A moment bootstrap for the spinless t–V model on a chain with four-rings, hexagons and six sites per cell at n = 1/3

Spinless fermions move on an infinite one-dimensional lattice with sites A, B, C, D, E and F in each cell. Each cell's bonds, with the far end's cell offset in brackets, are of four types:
  α: A–B, F–D(1)
  β: A–D, F–B(1)
  γ: B–C, B–E, C–D, D–E
  δ: B–F, D–A(1)
Coordination numbers are 3 for A and F, 5 for B and D, and 2 for C and E.

  H = Σ_bonds [−t T_ij + V n_i n_j],

with T_ij = c†_i c_j + h.c. and n_i = c†_i c_i. Here t = 1 and V = 0.5. There are n = 1/3 fermions per site, or 2 per cell, and e is the ground-state energy per site. Which families of operators raise the lower bound on e most?

Bounds on e are rounded outwards (lower ones down, upper ones up). Gaps and percentages come from the rounded bounds.

For any operators O_a, the matrix ⟨O_a† O_b⟩ is positive semidefinite. The expectation values (moments) of a ground state averaged over the symmetries of H obey this. So the least energy of all symmetric moments that do, and that have the given density, is a lower bound, which a sum of squares certifies. Sites are named by position, so B1 is site B of cell 1. The equations of motion
  [c(A1), H] = −[c(D0) + c(B1) + c(D1)] + 0.5 [n(D0) + n(B1) + n(D1)] c(A1),
  [c(B1), H] = −[c(F0) + c(A1) + c(C1) + c(E1) + c(F1)] + 0.5 [n(F0) + n(A1) + n(C1) + n(E1) + n(F1)] c(B1),
  [c(C0), H] = −[c(B0) + c(D0)] + 0.5 [n(B0) + n(D0)] c(C0)
suggest which O to try.

Positive density matrices on single bonds, kept throughout, give e ≥ −1.20186. At that optimum the amplitudes g = ⟨c†_i c_j⟩ around site B have Σg² = 3 × 0.416² + 2 × 0.277² ≈ 0.673, above Pauli's limit ⟨n⟩(1 − ⟨n⟩) = 0.500 × 0.500 ≈ 0.250. Operators are taken from windows: those of radius 0 to 5, counted in bonds, around the sites B0 F0 hold 2, 8, 16, 22, 28 and 34 sites. Taking as O every c_i and c†_i in the largest window gives −0.66019. With windows of radius 0, 1, 2, 3 and 5 this bound is −1.20186, −0.74536, −0.66095, −0.66030 and −0.66019.

Upper bounds come from trial states. Uncorrelated sites, filled at random, have energy 5/54. A Hartree–Fock state with about equal densities on equivalent sites gives e ≤ −0.58181. A matrix-product state of bond dimension 16 gives e ≤ −0.58407. A gap is the distance from a lower bound to −0.58407, relative to the energy 5/54 + 0.58407 ≈ 0.67666 gained over the uncorrelated sites.

Each round now tries every remaining family and keeps the best. One-site operators fill the window of radius 3, and the others that of radius 2, which has 22 bonds. Here a pair i, j is a bond; a triple i, j, k is any three connected sites; l is two bonds from i; ñ_i = n_i − ½. Adjoints are included. The 6-site ρ is the density matrix of the sites A0 B0 C0 D0 E0 F0. A ground state also has ⟨[H, O]⟩ = 0, which is tried for number-conserving O of low degree whose equation needs no new moments. Each entry is the rise of the rounded lower bound, in percent of the distance 0.07612 from −0.66019 to the upper bound, and 0 stands for anything under 0.05.
family | new moments at first | round 1 | round 2 | round 3 | round 4
{n_i, c†_i c_j} | 244 | 31.7 | 1.7 | 0.9 | kept
c_i c_j | 60 | 0 | 0 | 0 | 0
ñ_i c_j | 477 | 92.1 | kept | kept | kept
ñ_i ñ_j | 56 | 0 | 0 | 0 | 0.2
c_i c_j c_k | 496 | 0 | 0 | 0 | 0
c_i c_l | 195 | 0 | 0 | 0 | 0
6-site ρ | 257 | 42.6 | 2.2 | kept | kept
⟨[H, O]⟩ = 0 | 0 | no equations | 0.1 | 0.1 | 0
Most of what 6-site ρ offered in round 1 is also supplied by ñ_i c_j. Most of what {n_i, c†_i c_j} offered in round 1 is also supplied by ñ_i c_j.

In the ladder each row adds to those above it. The last columns are some uncertified means at one optimum. Sums and limits use their unrounded values.
added | moments | largest matrix | seconds for this solve alone | lower bound | gap | T_ij on α | T_ij on β | n_i n_j on β | T_ij on γ | T_ij on δ | Σg² | Pauli's limit
bonds only | 11 | 2 | <0.1 | −1.20186 | 91% | 0.832 | 0.832 | 0.000 | 0.555 | 0.832 | 0.673 | 0.250
c_i | 80 | 34 | <0.1 | −0.66019 | 11% | 0.327 | 0.327 | 0.000 | 0.347 | 0.633 | 0.214 | 0.250
ñ_i c_j | 557 | 78 | 0.6 | −0.59007 | 0.89% | 0.307 | 0.307 | 0.120 | 0.357 | 0.620 | 0.207 | 0.250
6-site ρ | 760 | 78 | 1 | −0.58837 | 0.64% | 0.308 | 0.308 | 0.128 | 0.358 | 0.625 | 0.209 | 0.250
{n_i, c†_i c_j} | 952 | 78 | 1 | −0.58768 | 0.53% | 0.309 | 0.310 | 0.131 | 0.357 | 0.625 | 0.209 | 0.250
ñ_i ñ_j | 1152 | 89 | 2 | −0.58752 | 0.51% | 0.309 | 0.310 | 0.132 | 0.357 | 0.626 | 0.210 | 0.250
all the others at once | 1784 | 89 | 5 | −0.58710 | 0.45% | 0.307 | 0.307 | 0.133 | 0.359 | 0.628 | 0.210 | 0.250

From the bound −0.58752 after round 4, leaving out c_i costs 0.06750; ñ_i c_j costs 0.02040; 6-site ρ costs 0.00091; {n_i, c†_i c_j} costs 0.00085; ñ_i ñ_j costs 0.00016.

The gap 0.00303 of the best bound splits among the terms of H by the difference of their uncertified means:
term | coefficient per site | mean in the bound | in the best trial state | part of the gap
T_ij on α bonds | −1/3 | 0.30731 | 0.30818 | −0.0003
n_i n_j on α bonds | 1/6 | 0.13274 | 0.14921 | 0.0027
T_ij on β bonds | −1/3 | 0.30718 | 0.30818 | −0.0003
n_i n_j on β bonds | 1/6 | 0.13298 | 0.14921 | 0.0027
T_ij on γ bonds | −2/3 | 0.35924 | 0.35913 | 0.0001
n_i n_j on γ bonds | 1/3 | 0.03328 | 0.03372 | 0.0001
T_ij on δ bonds | −1/3 | 0.62780 | 0.63710 | −0.0031
n_i n_j on δ bonds | 1/6 | 0.06671 | 0.07316 | 0.0011

Result: −0.58710 ≤ e ≤ −0.58407, a gap of 0.45%.